Lower bounds from smaller clusters, for a negative biexciton with hole mass 5 and electron masses 5, 2 and 1

Five point charges move in continuous three-dimensional space, with H = Σ pᵢ²/2mᵢ + Σᵢ<ⱼ qᵢqⱼ/rᵢⱼ and ħ = 1. Particles 1 to 5 have charges +1, +1, −1, −1, −1 and masses 5, 5, 5, 2, 1. E is the bottom of the spectrum, at zero total momentum, with identical particles symmetric in space. Labels such as 13 name groups of particles. Bound E by splitting H.

Bounds are rounded outwards (lower ones down, upper ones up). Gaps, and percentages of them, come from the printed numbers.

If H is split into pieces, E is at least the sum of their ground energies. An attraction −g/r with kinetic energy νk²/2, where the momentum k is conjugate to the separation, has the ground energy −g²/(2ν). An isolated pair has ν = 1/mᵢ + 1/mⱼ:
attracting pairs | g | ν | energy alone
13, 23 | 1 | 0.4 | −1.25
14, 24 | 1 | 0.7 | −5/7
15, 25 | 1 | 1.2 | −5/12

Drop the repulsions (12, 34, 35, 45) and divide each particle's kinetic energy equally among its attractions. Rounded down, the pairs get ν₁₃ = ν₂₃ = 1/6; ν₁₄ = ν₂₄ = 0.3166; ν₁₅ = ν₂₅ = 17/30, so E ≥ −½[2 × 1/(1/6) + 2 × 1/0.3166 + 2 × 1/(17/30)] ≥ −10.9233. Better, particle 1 gives 0.87 to 13 and 0.13 to 14; 2 gives 0.87 to 23 and 0.13 to 24; 3 gives 0.5 to 13 and 0.5 to 23; 4 gives 0.5 to 14 and 0.5 to 24; 5 gives 0.5 to 15 and 0.5 to 25. Then ν₁₃ = ν₂₃ = 0.274; ν₁₄ = ν₂₄ = 0.276; ν₁₅ = ν₂₅ = 0.5, and E ≥ −½[2 × 1/0.274 + 2 × 1/0.276 + 2 × 1/0.5] ≥ −9.2729.

At zero total momentum p₁ can be eliminated, and any combination Σcₙpₙ with cⱼ − cᵢ = 1 (and c₁ = 0) is conjugate to the separation of i and j. A semidefinite program picks
k₁₃ = 0.641p₂ + p₃ + 0.44p₄ + 0.452p₅, ν₁₃ = 0.318
k₁₄ = 0.349p₂ + 0.24p₃ + p₄ + 0.246p₅, ν₁₄ = 0.432
k₁₅ = 0.159p₂ + 0.113p₃ + 0.112p₄ + p₅, ν₁₅ = 0.639
k₂₃ = −0.641p₂ + 0.359p₃ − 0.201p₄ − 0.188p₅, ν₂₃ = 0.318
k₂₄ = −0.349p₂ − 0.109p₃ + 0.651p₄ − 0.103p₅, ν₂₄ = 0.432
k₂₅ = −0.159p₂ − 0.047p₃ − 0.047p₄ + 0.841p₅, ν₂₅ = 0.639
To three decimals, Σνk² is 0.399p₂² + 0.399p₃² + 0.699p₄² + 1.198p₅² + 0.399p₂·p₃ + 0.399p₂·p₄ + 0.398p₂·p₅ + 0.399p₃·p₄ + 0.399p₃·p₅ + 0.398p₄·p₅, and twice the kinetic energy is 0.4p₂² + 0.4p₃² + 0.7p₄² + 1.2p₅² + 0.4p₂·p₃ + 0.4p₂·p₄ + 0.4p₂·p₅ + 0.4p₃·p₄ + 0.4p₃·p₅ + 0.4p₄·p₅. Unrounded, the latter minus the former is positive semidefinite. So E ≥ −½[2 × 1/0.318 + 2 × 1/0.432 + 2 × 1/0.639] ≥ −7.0245.

A triple can also keep part of a repulsion. Each takes a positive part of the kinetic form, which fixes its three ν (rounded here, with their shares of the isolated values; the rest of each is spent in triples that lack that pair). Its energy is at least inf (hφ)/φ for its Hamiltonian h and any φ > 0 (Barta). Here log φ is a polynomial of 255 terms in compactified distances, and Bernstein expansions verify the infimum. With optimized shares:
134 (and likewise 234): potential −0.33/r₁₃ − 0.47/r₁₄ + 0.5/r₃₄, with ν₁₃ = 0.1287 (32%), ν₁₄ = 0.2611 (37%), ν₃₄ = 0.0251 (3.6%). Its pair 14 alone would have −0.4230, and the triple is above −0.42850.
135 (and likewise 235): potential −0.23/r₁₃ − 0.5/r₁₅ + 0.5/r₃₅, with ν₁₃ = 0.08386 (21%), ν₁₅ = 0.39595 (33%), ν₃₅ = 0.11537 (9.6%). Its pair 15 alone would have −0.3157, and the triple is above −0.32143.
145 (and likewise 245): potential −0.25/r₁₄ − 0.4/r₁₅ + 0.5/r₄₅, with ν₁₄ = 0.1267 (18%), ν₁₅ = 0.3242 (27%), ν₄₅ = 0.0711 (4.7%). Its pair 14 alone would have −0.2466, and the triple is above −0.24763.
123: potential −0.44/r₁₃ − 0.44/r₂₃ + 0.53/r₁₂, with ν₁₃ = 0.1701 (43%), ν₂₃ = 0.1701 (43%), ν₁₂ = 0.0027 (0.68%). Its pair 13 alone would have −0.5691, and the triple is above −0.57214.
124: potential −0.28/r₁₄ − 0.28/r₂₄ + 0.34/r₁₂, with ν₁₄ = 0.2012 (29%), ν₂₄ = 0.2012 (29%), ν₁₂ < 0.0001. Its pair 14 alone would have −0.1948, and the triple is above −0.19862.
125: potential −0.1/r₁₅ − 0.1/r₂₅ + 0.13/r₁₂, with ν₁₅ = 0.1040 (8.7%), ν₂₅ = 0.1040 (8.7%), ν₁₂ < 0.0001. Its pair 15 alone would have −0.04808, and the triple is above −0.04817.
So E ≥ −2 × 0.42850 − 2 × 0.32143 − 2 × 0.24763 − 0.57214 − 0.19862 − 0.04817 ≥ −2.8141.

From above, 300 correlated Gaussians give E ≤ −2.0327, in ball arithmetic. Relative to that energy:
pieces | E ≥ | gap | seconds
pairs, equal shares | −10.9233 | 437% | –
pairs, tuned shares | −9.2729 | 356% | –
pairs, mixed momenta | −7.0245 | 246% | 0.03
triples | −2.8141 | 38% | 110
Thus −2.8141 ≤ E ≤ −2.0327, from the row for triples. Triples close 84% of the gap that pairs leave.

The rest is uncertified. The triples' own trial energies add up to −2.7847, so up to about 3.8% of their gap comes from bounding them, and the rest from the splitting. With the repulsions dropped, the best triples would give about −6.79. In the Gaussian state the repulsion is 0.911 (12), 0.828 (34), 0.00600 (35) and 0.00600 (45), or 35% of the pairs' gap of 4.9918. Each triple's mean in that state exceeds its bound. The last column is the loss, relative to |E|, of the best splitting without that triple and its copies.
triple | mean | excess, over all copies | loss without it
134 (×2) | −0.33042 | 0.19616 | 32%
135 (×2) | −0.24831 | 0.14624 | 14%
145 (×2) | −0.17503 | 0.14520 | 11%
123 | −0.52388 | 0.04826 | 22%
124 | −0.11922 | 0.07940 | 7.1%
125 | 0.11788 | 0.16605 | 1.4%

The relaxations' optimal ⟨1/r⟩, beside the Gaussian state's:
pairs | coupling | pairs' optimum | triples' optimum | Gaussians
12 | +1 | dropped | 0.31 | 0.911
13, 23 | −1 | 3.14 | 1.5 | 1.76
14, 24 | −1 | 2.31 | 0.90 | 1.14
15, 25 | −1 | 1.56 | 0.66 | 0.00600
34 | +1 | dropped | 0.13 | 0.828
35 | +1 | dropped | 0.091 | 0.00600
45 | +1 | dropped | not resolved | 0.00600